Three proposed lower bounds for three attracting masses, 5, 7 and 9

In the 3D continuum (ħ = 1), three particles with masses 5, 7 and 9 have
H = p₁²/10 + p₂²/14 + p₃²/18 − 1/r₁₂ − 5/r₁₃ − 3/r₂₃.
E is the bottom of the spectrum at zero total momentum.
Test these claims.
(a) The local energy of exp(−35r₁₂/12 − 225r₁₃/14 − 189r₂₃/16) is −39887/672 − (75/8)·cos θ₁ − (315/64)·cos θ₂ − (675/32)·cos θ₃, with θᵢ the angle at i. A triangle's cosines sum to at most 3/2, at 60°, so E ≥ −39887/672 − (75/8 + 315/64 + 675/32)/2.
(b) The local energy of exp(−35r₁₂/24 − 225r₁₃/28 − 189r₂₃/32) is at least its value for a large triangle, where the 1/r terms vanish and no cosine exceeds 1: E ≥ (−35/24 − 1125/28 − 567/32 − 75/8 − 315/64 − 675/32)/4.
(c) E is concave in the inverse masses and couplings, so they may be replaced by their means, 143/945 and 3. Hall and Post's bound then gives E ≥ −(9/8)·3²/(143/945).

Final and intermediate bounds are rounded outwards (lower ones down, upper ones up) unless marked otherwise, with their coefficients rounded in the safe direction. The gap comes from the printed bounds.

1. A trial state. Any state's mean energy bounds E from above. Put r₁₂ = x + y, r₁₃ = x + z, r₂₃ = y + z, with volume r₁₂r₁₃r₂₃ dx dy dz. For the weight exp(−αx − βy − γz), let Π = αβγ. In units of 1/Π³, the overlap (the integral of 1) is 2(α + β + γ)(αβ + αγ + βγ) − 4Π, and the integral of 1/r₁₂ is 2α²β² + (α + β + γ)Π. By parts, ψ = e^(−F) has ⟨p²⟩ = ⟨∇²F⟩/2. Take ψ = exp(−r₁₂ − 3r₁₃ − 5r₂₃/2).
ψ² has (α, β, γ) = (8, 7, 11), Π = 616 and overlap 2·26·221 − 4·616 = 9028. 1/r₁₂ gives 2·56² + 16016 = 22288, 1/r₁₃ gives 2·88² + 16016 = 31504 and 1/r₂₃ gives 2·77² + 16016 = 27874.
Then p₁² gives 22288 + 3·31504 = 116800, p₂² gives 22288 + (5/2)·27874 = 91973 and p₃² gives 3·31504 + (5/2)·27874 = 164197. The kinetic energy is 0.1·116800 + (1/14)·91973 + (1/18)·164197 = 246344/9 and the net attraction is 22288 + 5·31504 + 3·27874 = 263430.
Multiplying the exponents by λ gives ⟨H⟩ ≤ 3.0319λ² − 29.179λ. At λ ≈ 4.812, E ≤ −29.179²/(4·3.0319) ≤ −70.20.

2. A bound that holds. Each of these momenta is conjugate to its pair's separation, and is squared using p₁ + p₂ + p₃ = 0:
k₁₂ = 0.4p₁ − 0.6p₂, k₁₂² = 0.4p₁² + 0.6p₂² − 0.24p₃²
k₁₃ = 0.7p₁ − 0.3p₃, k₁₃² = 0.7p₁² − 0.21p₂² + 0.3p₃²
k₂₃ = 0.8p₂ − p₃/5, k₂₃² = −0.16p₁² + 0.8p₂² + p₃²/5
The kinetic energy is at least 0.0351k₁₂² + 0.145k₁₃² + 0.101k₂₃², term by term:
p₁²: 0.4·0.0351 + 0.7·0.145 − 0.16·0.101 ≤ 0.1
p₂²: 0.6·0.0351 − 0.21·0.145 + 0.8·0.101 ≤ 1/14
p₃²: −0.24·0.0351 + 0.3·0.145 + 0.2·0.101 ≤ 1/18
As ak² − g/r ≥ −g²/(4a), E ≥ −(1/0.0351 + 25/0.145 + 9/0.101)/4 ≥ −72.51.

3. The claims.
(a) comes to −77.05 (rounded up). That's true, as E ≥ −72.51, but the argument fails. With unequal weights the equilateral triangle isn't the worst: the cosine terms reach 675/32 + 75/8 − 315/64 ≈ 25.55, not 17.70.
(b) comes to −23.69 (rounded down), and is false: the trial state lies at least 46.51 below it. Those exponents are half the cusp values, so −1/(2r₁₂) − 5/(2r₁₃) − 3/(2r₂₃) is left over and the local energy has no lower bound.
(c) comes to −66.91 (rounded down), and is false: the trial state lies at least 3.29 below it. Concavity runs the other way: the symmetric system is the mean of the six relabellings of this one, so its energy is at least E.

Result: −72.51 ≤ E ≤ −70.20. The gap is 3.3% of the trial state's total binding, 70.20.